Sharing out the kinetic energy in He₂H₃⁶⁺ as a trigonal bipyramid

Nuclei 1–3 (charge 1) are at height z = 0, 0.36 from the z axis, at azimuths 0°, 120° and 240°; nucleus 4 (charge 2) is at (0,0,0.72); nucleus 5 (charge 2) is at (0,0,−0.72). They are held fixed. An electron in ℝ³, at distances r₁, …, r₅ from them, has H = −½Δ − 1/r₁ − 1/r₂ − 1/r₃ − 2/r₄ − 2/r₅ in atomic units. How well do fragments of fewer than 5 nuclei bound its ground energy E from below?

Bounds are rounded outwards (lower ones down, upper ones up). Gaps, and the percentages of them closed, come from the printed bounds.

The point group D₃h makes the sites within {1–3} and {4,5} equivalent. The distances are
site | to 1 | to 2 | to 3 | to 4 | to 5
1 | 0 | 0.624 | 0.624 | 0.805 | 0.805
4 | 0.805 | 0.805 | 0.805 | 0 | 1.44

If H is an average of Hamiltonians with charges on fewer sites, E is at least the average of their ground energies, since H's ground state is a trial state for each of these fragments. If each fragment's weight is shared among its images under D₃h, it's enough to match the total charges 3 on {1–3} and 4 on {4,5}. Single atoms do best with charge 7 each and the weights 3/7 and 4/7, which gives E ≥ −24.5. For more sites, a search with linear programs picks weights, and charges in steps of 0.5. Pairs are certified in spheroidal coordinates, larger fragments by Birman–Schwinger.

With nearest-neighbour pairs:
−½Δ − 3/r₁ − 4/r₄ (sites 0.805 apart) ≥ −12.06, weight 1
Its images average to H, so E ≥ −12.06.

With all pairs:
−½Δ − 3/r₁ − 3/r₂ (sites 0.624 apart) ≥ −10.23, weight 1/2
−½Δ − 4/r₄ − 4/r₅ (sites 1.44 apart) ≥ −11.01, weight 1/2
The charges add up: (1/2)(6) = 3 on {1–3}; (1/2)(8) = 4 on {4,5}. So E ≥ −(1/2)(10.23) − (1/2)(11.01) ≥ −10.62.

With triples:
−½Δ − 2/r₁ − 2/r₂ − 2/r₃ (sites 0.624, 0.624, 0.624 apart) ≥ −9.05, weight 3/13
−½Δ − 2/r₁ − 2.5/r₄ − 2.5/r₅ (sites 0.805, 0.805, 1.44 apart) ≥ −8.53, weight 8/13
−½Δ − 2.5/r₁ − 3/r₄ − 3/r₅ ≥ −11.19, weight 2/13
The charges add up: (3/13)(6) + (8/13)(2) + (2/13)(2.5) = 3 on {1–3}; (8/13)(5) + (2/13)(6) = 4 on {4,5}. So E ≥ −(3/13)(9.05) − (8/13)(8.53) − (2/13)(11.19) ≥ −9.06.

With quadruples:
−½Δ − 1.5/r₁ − 1.5/r₂ − 1.5/r₄ − 1.5/r₅ (sites 0.624, 0.805, 0.805, 0.805, 0.805, 1.44 apart) ≥ −7.19, weight 1/2
−½Δ − 1.5/r₁ − 1.5/r₂ − 2.5/r₄ − 2.5/r₅ ≥ −10.08, weight 1/2
The charges add up: (1/2)(3) + (1/2)(3) = 3 on {1–3}; (1/2)(3) + (1/2)(5) = 4 on {4,5}. So E ≥ −(1/2)(7.19) − (1/2)(10.08) ≥ −8.64.

All 5 nuclei together, with 19 Sturmian shells each, give −8.3969 ≤ E ≤ −8.3947 in 2.1 s. Gaps are measured from −8.3947.
fragments | site sets tried | lower | gap/(−E) | previous gap closed | added time
atoms | 2 | −24.5 | 192% | – | –
nearest-neighbour pairs | 2 | −12.06 | 44% | 77% | 0.4 s
all pairs | 3 | −10.62 | 27% | 39% | 0.1 s
triples | 3 | −9.06 | 7.9% | 70% | 7.7 s
quadruples | 2 | −8.64 | 2.9% | 63% | 9.0 s

By weight, the chosen pairs are 1.03 apart, against 0.814 over all 10 pairs. Searching again without one pair and its equivalents takes −10.62 to −12.06 for {4,5} and −11.12 for {1,2}. The pair bound lets each fragment choose its own state, with these uncertified moments:
state | ⟨−½Δ⟩ | ⟨1/r⟩ at 1–3 | ⟨1/r⟩ at 4,5
{1,2}, charges 3, 3 | 5.67 | 2.65 | –
{4,5}, charges 4, 4 | 7.27 | – | 2.28
all 5 | 2.8 | 1.80 | 1.46
On average they pay 6.47 of kinetic energy for 17.1 of attraction, where the real state pays 2.8 for 11.2.

The nuclei repel by at least 22.49, so the −12.06 from nearest-neighbour pairs, unlike the atoms' bound, puts this geometry above −2, the energy of He⁺ and 4 distant bare nuclei.